40 particles with the Gaussian core exp(−2r²) in a periodic 3D cell

40 identical classical particles lie in a periodic cell of volume 40, which is the primitive cell of an fcc lattice. They and their images interact by v(r) = exp(−2r²). Enclose e₀, the least value of the energy per particle e.

Bounds are rounded outwards (lower ones down, upper ones up). Gaps come from the printed bounds.

The edges are 3.839, 3.839, 3.839, and the wave exp(2πik·x) with indices (n₁ n₂ n₃) has k² = q/29.472, where q = 3n₁² + 3n₂² + 3n₃² − 2n₁n₂ − 2n₁n₃ − 2n₂n₃. Take Ewald's split v = s + w with w = v and s = 0, as this Gaussian is wide, and let a hat denote the Fourier transform. Then e = b + ½ Σ s(r) + ½ Σ m ŵ(k). The first sum is over a particle's partners and images, averaged over particles, and the second over k ≠ 0, with m = |Σ exp(2πik·x)|²/1600. The constant is b = [ŵ(0) − w(0)]/2 = 0.48435. Both sums are nonnegative, so e₀ ≥ 0.4843.

A Bravais lattice fits if its reciprocal basis has integer indices with determinant ±40. The best found are:
basis | q | first three r (partners) | ½ Σ m ŵ | e, at most
(1 1 4) (3 0 −1) (3 4 3) | 36, 36, 36 | 1.094 (8), 1.214 (4), 1.357 (2) | 0.0239 | 0.5083
(1 −1 −3) (1 4 2) (3 −1 1) | 35, 35, 35 | 1.038 (2), 1.073 (2), 1.103 (2) | 0.0253 | 0.5097
(1 −1 −3) (1 4 2) (4 2 2) | 35, 35, 32 | 1.073 (2), 1.086 (2), 1.103 (4) | 0.0261 | 0.5105
(2 2 4) (1 2 −2) (3 −1 2) | 32, 35, 40 | 0.997 (2), 1.086 (2), 1.148 (4) | 0.0268 | 0.5112
None of 304 numerical descents beats the first.

Following Delsarte and Yudin, move a function g(x) = Σ g_k cos(2πk·x)/40 from the first sum to the second. Both stay nonnegative if g lies below s summed over images and g_k ≥ −ŵ(k), and the bound rises by [g₀ − g(0)]/2. Linear programs find g, and Taylor bounds on boxes prove the inequality. Gaps are relative to the 0.0240 between b and the upper bound. Unused waves have g_k = 0, so their ½ Σ m ŵ is dropped, which is listed for the best trial on the same scale. The relaxed (dual) optimum can give an unused wave an impossible m ≤ −0.002, and the first with k² < 5.5 is named.
q up to | waves | lower bound | gap | dropped | violated | seconds
8 | 26 | no gain | – | 100% | m(3 2 2) = −0.0041 | 0.06
20 | 112 | no gain | – | 100% | m(5 5 4) = −0.0099 | 0.07
36 | 258 | 0.4933 | 63% | 20% | m(4 4 4) = −0.088 | 0.7
72 | 644 | 0.5063 | 8.3% | under 0.1% | m(6 4 3) = −0.056 | 2.0
108 | 1242 | 0.5065 | 7.5% | under 0.1% | m(7 6 4) = −0.041 | 25
144 | 1836 | 0.5066 | 7.1% | under 0.1% | m(7 7 7) = −0.014 | 18
So 0.5066 ≤ e₀ ≤ 0.5083.

Some waves of the best certificate, with m averaged over those related by symmetry (uncertified; 0 means zero within the solvers' tolerance):
indices | number | q | k | ŵ | ŵ + g_k | m, relaxed | m, trial
(1 1 1) | 8 | 3 | 0.319 | 1.19 | 1.09 | 0 | 0
(1 1 0) | 6 | 4 | 0.368 | 1.01 | 0.911 | 0 | 0
(2 1 1) | 12 | 8 | 0.521 | 0.516 | 0.445 | 0 | 0
(2 2 2) | 8 | 12 | 0.638 | 0.264 | 0.211 | 0 | 0
(2 2 0) | 6 | 16 | 0.737 | 0.135 | 0.0970 | 0 | 0
(3 2 2) | 24 | 19 | 0.803 | 0.0818 | 0.0525 | 0 | 0
(3 2 1) | 24 | 20 | 0.824 | 0.0692 | 0.0426 | 0 | 0
(3 3 2) | 24 | 24 | 0.902 | 0.0354 | 0.0165 | 0 | 0
(3 3 1) | 24 | 27 | 0.957 | 0.0214 | 0.00731 | 0 | 0
(3 3 3) | 8 | 27 | 0.957 | 0.0214 | 0.00693 | 0 | 0
(4 2 2) | 12 | 32 | 1.042 | 0.00927 | 0.0011 | 0 | 0
(4 3 2) | 48 | 35 | 1.090 | 0.00561 | 0 | 0.0085 | 0
(3 3 0) | 6 | 36 | 1.105 | 0.00475 | 0 | 0.042 | 0
(4 3 3) | 24 | 36 | 1.105 | 0.00475 | 0 | 0.23 | 0.33
(4 3 1) | 24 | 40 | 1.165 | 0.00243 | 0 | 0.20 | 0.17
(4 4 3) | 24 | 43 | 1.208 | 0.00147 | 0 | 0.046 | 0
(4 4 2) | 24 | 44 | 1.222 | 0.00124 | 0 | 0.059 | 0
(4 4 4) | 8 | 48 | 1.276 | 0.000636 | 0.00044 | 0 | 0
(4 4 1) | 24 | 51 | 1.315 | 0.000385 | 0.00055 | 0 | 0
(5 3 3) | 24 | 51 | 1.315 | 0.000385 | 6.8×10⁻⁵ | 0 | 0
(4 4 0) | 6 | 64 | 1.474 | 4.37×10⁻⁵ | 0.00047 | 0 | 0.33
Over all waves, and from unrounded values, the trial's ½ Σ (ŵ + g_k) m is 29% of the gap, with 29% from (4 4 0), and its pairs' s − g is the rest.

The infinite bcc crystal has e = 0.5079. That lies within the enclosure, so no frustration is proved.